A donor in a prolate valley and a parabolic well

The masses along x, y and z are 1, 1 and 10. In effective atomic units H = ½p_x² + ½p_y² + 0.05p_z² + 0.0005z² − 1/r. Enclose E, the lowest level with L_z = m = 0 and even parity under z → −z, in the 3D continuum.

Bounds are rounded outwards (lower ones down, upper ones up). Gaps and percentages come from the printed numbers.

Without the attraction the spectrum starts at E₀ = 0.005, the zero-point energy of the well.

Lowering every inverse mass to 0.1 and dropping the harmonic term leaves a Coulomb level with n = 1, so E ≥ −1/(2·0.1·1²) ≥ −5.0000. The kinetic energy contains 0.05(p_x² + p_y² + p_z²) and 0.45(p_x² + p_y²). Each can take part of the charge, as a Coulomb problem in 3 and 2 dimensions with n ≥ 1 and 1/2. Shares in the ratio 0.1 : 0.225 give E ≥ −1/0.65 ≥ −1.5385. From above, the trial function e^(−λr) with nℓ = 1s has ⟨H⟩ = 0.35λ² − λ + 0.0005/λ², and λ = 1.4 gives E ≤ −0.7137.

To prove E ≥ ε, show that H − ε has no negative eigenvalue. For a share t of the kinetic energy, write H − ε = [t(p² + λ²)/2 − 1/r] + W. The bracket is diagonal in the Sturmians, which are Coulomb functions with the common exponent λ and ⟨1/r⟩ = 1. Its entries are tλn − 1, with n = radial nodes + ℓ + 1, so only the first few are negative. W is a sum of squares ‖Xψ‖². Projecting each Xψ on a few Sturmians can only lower it, and leaves a finite matrix (Bazley–Fox).

Take t = 0.1, λ = 5.6 and ε = −1.5681, so that W = 0.45(p_x² + p_y²) + 0.0005z² + 0.0001. Drop the last term, which is positive. Let c₁ to c₈ be ψ's coefficients on (nℓ) = 1s, 2s, 3s, 3d, 4s, 4d, 5s, 5d. The bracket is nonnegative on all others, and on these it gives
  −0.44c₁² + 0.12c₂² + 0.68c₃² + 0.68c₄² + 1.24c₅² + 1.24c₆² + 1.8c₇² + 1.8c₈².
Projected on n ≤ 3, the term in p_x² + p_y² adds
  1.512(c₁ + (√2/3)c₂ − (√3/3)c₃ + (√6/3)c₄ − (1/3)c₅ + (1/3)c₆)²
  + 1.680(c₂ − (√2/2)c₅ + (√2/2)c₆)².
The term in z² adds
  2.847e-6(c₁ − 2.121c₂ + 1.732c₃ + 2.449c₄ − 0.5000c₅ − 1.000c₆)²
  + 7.118e-6(c₂ − 2.449c₃ − 1.386c₄ + 2.121c₅ + 2.546c₆ − 0.6325c₇ − 1.058c₈)².
The sum has the diagonal 1.07, 2.14, 1.18, 1.69, 2.25, 2.25, 1.80, 1.80. Eliminating c₈ down to c₁ gives the pivots 1.80, 1.80, 2.25, 1.80, 1.58, 0.874, 0.852, 0.0032. With no negative pivots, E ≥ −1.5681.

Now every square is projected on n ≤ N + 1 and ℓ ≤ max ℓ + 1. The upper bound is Rayleigh–Ritz's on n ≤ N, with its own λ, and both are checked in interval arithmetic.
N | max ℓ | functions | λ | t | lower | upper | gap/binding | seconds, given λ
1 | 0 | 1 | 6 | 0.091 | −1.65 | −0.71 | 1.0 | 0.06
2 | 1 | 2 | 5.5 | 0.099 | −1.58 | −0.71 | 0.94 | 0.06
3 | 2 | 4 | 4.5 | 0.099 | −1.07 | −0.859 | 0.23 | 0.05
5 | 4 | 9 | 4.5 | 0.094 | −0.957 | −0.902 | 0.059 | 0.06
7 | 6 | 16 | 4.5 | 0.092 | −0.935 | −0.9166 | 0.020 | 0.07
10 | 9 | 30 | 5 | 0.074 | −0.9269 | −0.9205 | 0.0069 | 0.06
14 | 13 | 56 | 6 | 0.051 | −0.9236 | −0.92207 | 0.0016 | 0.1
20 | 17 | 108 | 8 | 0.028 | −0.92265 | −0.922304 | 3.7e-4 | 0.1
28 | 21 | 198 | 10 | 0.018 | −0.922425 | −0.922337 | 9.5e-5 | 0.2
40 | 27 | 378 | 12 | 0.012 | −0.922365 | −0.9223421 | 2.5e-5 | 0.4
55 | 35 | 684 | 15 | 0.0082 | −0.9223488 | −0.9223427 | 6.6e-6 | 1
λ and t are only roughly tuned in each row, so a row can do worse than an earlier bound. The binding energy obeys 0.9273427 ≤ E₀ − E ≤ 0.9273488, and relative gaps use its lower end. The earlier lower bounds fall short of the best upper one by 440% (heaviest mass), 66% (split charge) and 70% (the worked projection).

At N = 28 and ε = −0.922425, W = 0.491(p_x² + p_y²) + 0.041|p_z − 0.1iz|² + 0.00009z² + 0.026525. Without the term in p_x² + p_y², the bound is −15; without |p_z − 0.1iz|², the bound is −1.23; without z², the bound is −0.922432.

Keeping only the lowest angular momenta, at N = 28 and the same λ, with t searched afresh:
max ℓ | its weight in ψ at N = 55 (uncertified) | lower | upper
0 | 0.8287 | −1.73 | −0.71
2 | 0.1439 | −1.05 | −0.868
4 | 0.0227 | −0.942 | −0.909
6 | 0.0039 | −0.9259 | −0.9193
8 | 7.0e-4 | −0.92314 | −0.92165

The best Ritz function's moments (uncertified), with the first trial's in brackets, are ⟨1/r⟩ ≈ 1.84 (1.40), ⟨x² + y²⟩ ≈ 0.934 (1.02), ⟨z²⟩ ≈ 0.0812 (0.510), ⟨p_x² + p_y²⟩ ≈ 1.47 (1.31) and ⟨p_z²⟩ ≈ 3.77 (0.653).

Other levels, bounded the same way:
sector | level | lower | upper | level − E ≥ | ≤
m = 1, even in z | 1 | −0.17337 | −0.17336 | 0.74897 | 0.74899
m = 2, even in z | 1 | −0.06808 | −0.06806 | 0.85426 | 0.85429

Varying the coefficient of z²:
coefficient of z² | E₀ | binding at least | at most
0.00008 | 0.002 | 0.92437 | 0.92440
0.00032 | 0.004 | 0.92635 | 0.92638
0.0005 | 0.005 | 0.92734 | 0.92735
0.00128 | 0.008 | 0.93027 | 0.93031